A three-state model of the O4–C5 spin correlation in 1,4-dioxin, bounded by hand

1,4-Dioxin, C₄H₄O₂, is the planar ring O–CH–CH–O–CH–CH, numbered 1 to 6 in that order. The ring atoms lie on a circle in the yz plane, with z pointing from its centre to O1 and numbers increasing from +z towards +y, and outside bonds are radial. Its bonds, and their symmetric copies, are O1–C2 = 1.37, C2–C3 = 1.34 and C–H = 1.09 Å. Take the Coulomb Hamiltonian Ĥ of 8 π electrons (36 more are frozen) in 6 orbitals: π₁² π₂² π₃² π₄² of Hartree–Fock (RHF) in cc-pVDZ, and the 2 virtual π combinations closest to the STO-3G space. A is the O4–C5 spin correlation, the scalar product of the π spins on the two atoms, averaged over its D₂h images. Atomic orbitals are the valence STO-3G functions, projected on the active orbitals and Löwdin-orthogonalized.

Keep only the RHF determinant Φ and the normalized parts π₃ π₄ → π₅ π₆ of ĤΦ and π₂ → π₆ of AΦ. In that order, rounding defines a finite model. With rows separated by semicolons, the energy above Φ's, in 0.01 Eh, is
H = [0, 12, 0; 12, 99, −1; 0, −1, 67],
and A = −0.02115 + 0.001B, with
B = [0, −17, 33; −17, −45, 30; 33, 30, −30].
Enclose ⟨B⟩ in the lowest eigenvector ψ of H, whose eigenvalue is E₀. Bounds are rounded outwards.

The bounds on s² and 2sΔ, and the second proof's energy U, are rounded up before they are used. Widths and the percentage come from the printed numbers.

Without its first row and column, H has Gershgorin discs that start at 99 − 1 = 98 and 67 − 1 = 66. By interlacing, its second eigenvalue is at least β = 66. The discs of B give −93 ≤ B ≤ 50. A trial vector with mean energy U and variance σ² is within an angle of ψ whose sine s obeys s² ≤ σ²/(σ² + (β − U)²). If B has mean b and variance Δ² in it, splitting ψ along and across it gives b − 2sΔ − s²(b + 93) ≤ ⟨B⟩ ≤ b + 2sΔ + s²(50 − b).

Φ itself has U = b = 0, σ² = 12² = 144 and Δ² = 17² + 33² = 1378. So s² ≤ 144/(144 + 66²) ≈ 0.0320, 2sΔ ≤ 13.3, and ⟨B⟩ lies in [−17, 15].

First-order perturbation theory gives (1, −12/99, 0/67), and 20 times that rounds to v = (20, −2, 0). Then v·v = 404, Hv = (−24, 42, 2) and Bv = (34, −250, 600), so U = −564/404 ≈ −1.39604, σ² = 2344/404 − U² ≈ 3.8531, b = 1180/404 ≈ 2.921 and Δ² = 423656/404 − b² ≈ 1040. So s² ≤ 3.8531/(3.8531 + 67.396²) ≈ 0.000848, 2sΔ ≤ 1.88, and ⟨B⟩ lies in [0.9, 4.9].

Correcting each entry but the first by its residual over H_ii − U gives (20, −2 − 39.2/100.4, −2/68.4), and 5 times that rounds to v = (100, −12, 0). Then v·v = 10144, Hv = (−144, 12, 12) and Bv = (204, −1160, 2940), so U = −14544/10144 ≈ −1.4337539, σ² = 21024/10144 − U² ≈ 0.016905, b = 34320/10144 ≈ 3.383 and Δ² = 10030816/10144 − b² ≈ 977.4. So s² ≤ 0.016905/(0.016905 + 67.434²) ≈ 3.72×10⁻⁶, 2sΔ ≤ 0.121, and ⟨B⟩ lies in [3.26, 3.51].

Correcting each entry but the first by its residual over H_ii − U gives (100, −12 + 5.2/100.4, −12/68.4), and 5 times that rounds to v = (500, −60, −1). Then v·v = 253601, Hv = (−720, 61, −7) and Bv = (987, −5830, 14730), so U = −363653/253601 ≈ −1.43395728, σ² = 522170/253601 − U² ≈ 0.0027884, b = 828570/253601 ≈ 3.267 and Δ² = 251935969/253601 − b² ≈ 982.8. So s² ≤ 0.0027884/(0.0027884 + 67.434²) ≈ 6.14×10⁻⁷, 2sΔ ≤ 0.0492, and ⟨B⟩ lies in [3.217, 3.317].

A second proof needs no gap. If H + λB − L is positive, its mean in ψ gives λ⟨B⟩ ≥ L − E₀ ≥ L − U, with U = −1.43395 from the last v. Each L is just under the lowest eigenvalue of H + λB, found numerically, at the best of 12 round λ of each sign. For λ = 0.002 and L = −1.42751 that matrix is [1.42751, 11.966, 0.066; 11.966, 100.33751, −0.94; 0.066, −0.94, 68.36751]. Eliminating from the last row up, exactly but shown rounded, leaves [1.427446, 11.966907; 11.966907, 100.324586], and finally 1.427446 − 11.966907²/100.324586 ≈ 1×10⁻⁵. All pivots are positive, so ⟨B⟩ ≥ (−1.42751 + 1.43395)/0.002 = 3.22.

For λ = −0.002 and L = −1.44059 that matrix is [1.44059, 12.034, −0.066; 12.034, 100.53059, −1.06; −0.066, −1.06, 68.50059]. Eliminating from the last row up, exactly but shown rounded, leaves [1.440526, 12.032979; 12.032979, 100.514187], and finally 1.440526 − 12.032979²/100.514187 ≈ 8×10⁻⁶. All pivots are positive, so ⟨B⟩ ≤ (−1.44059 + 1.43395)/(−0.002) = 3.32.

The overlap of the first proof's intervals is 1.8 times narrower than the second's interval. Together they put ⟨B⟩ in [3.26, 3.317], and this model's ⟨A⟩ in [−0.01789, −0.017833]. Diagonalization (uncertified) gives E₀ = −1.43399, a second eigenvalue of 67.0 against β = 66, and ⟨B⟩ = 3.271, of whose size the width is 1.7%. With all ¹Ag states of these orbitals, ⟨A⟩ would be −0.0155; the bounds cover neither the truncation nor the rounding.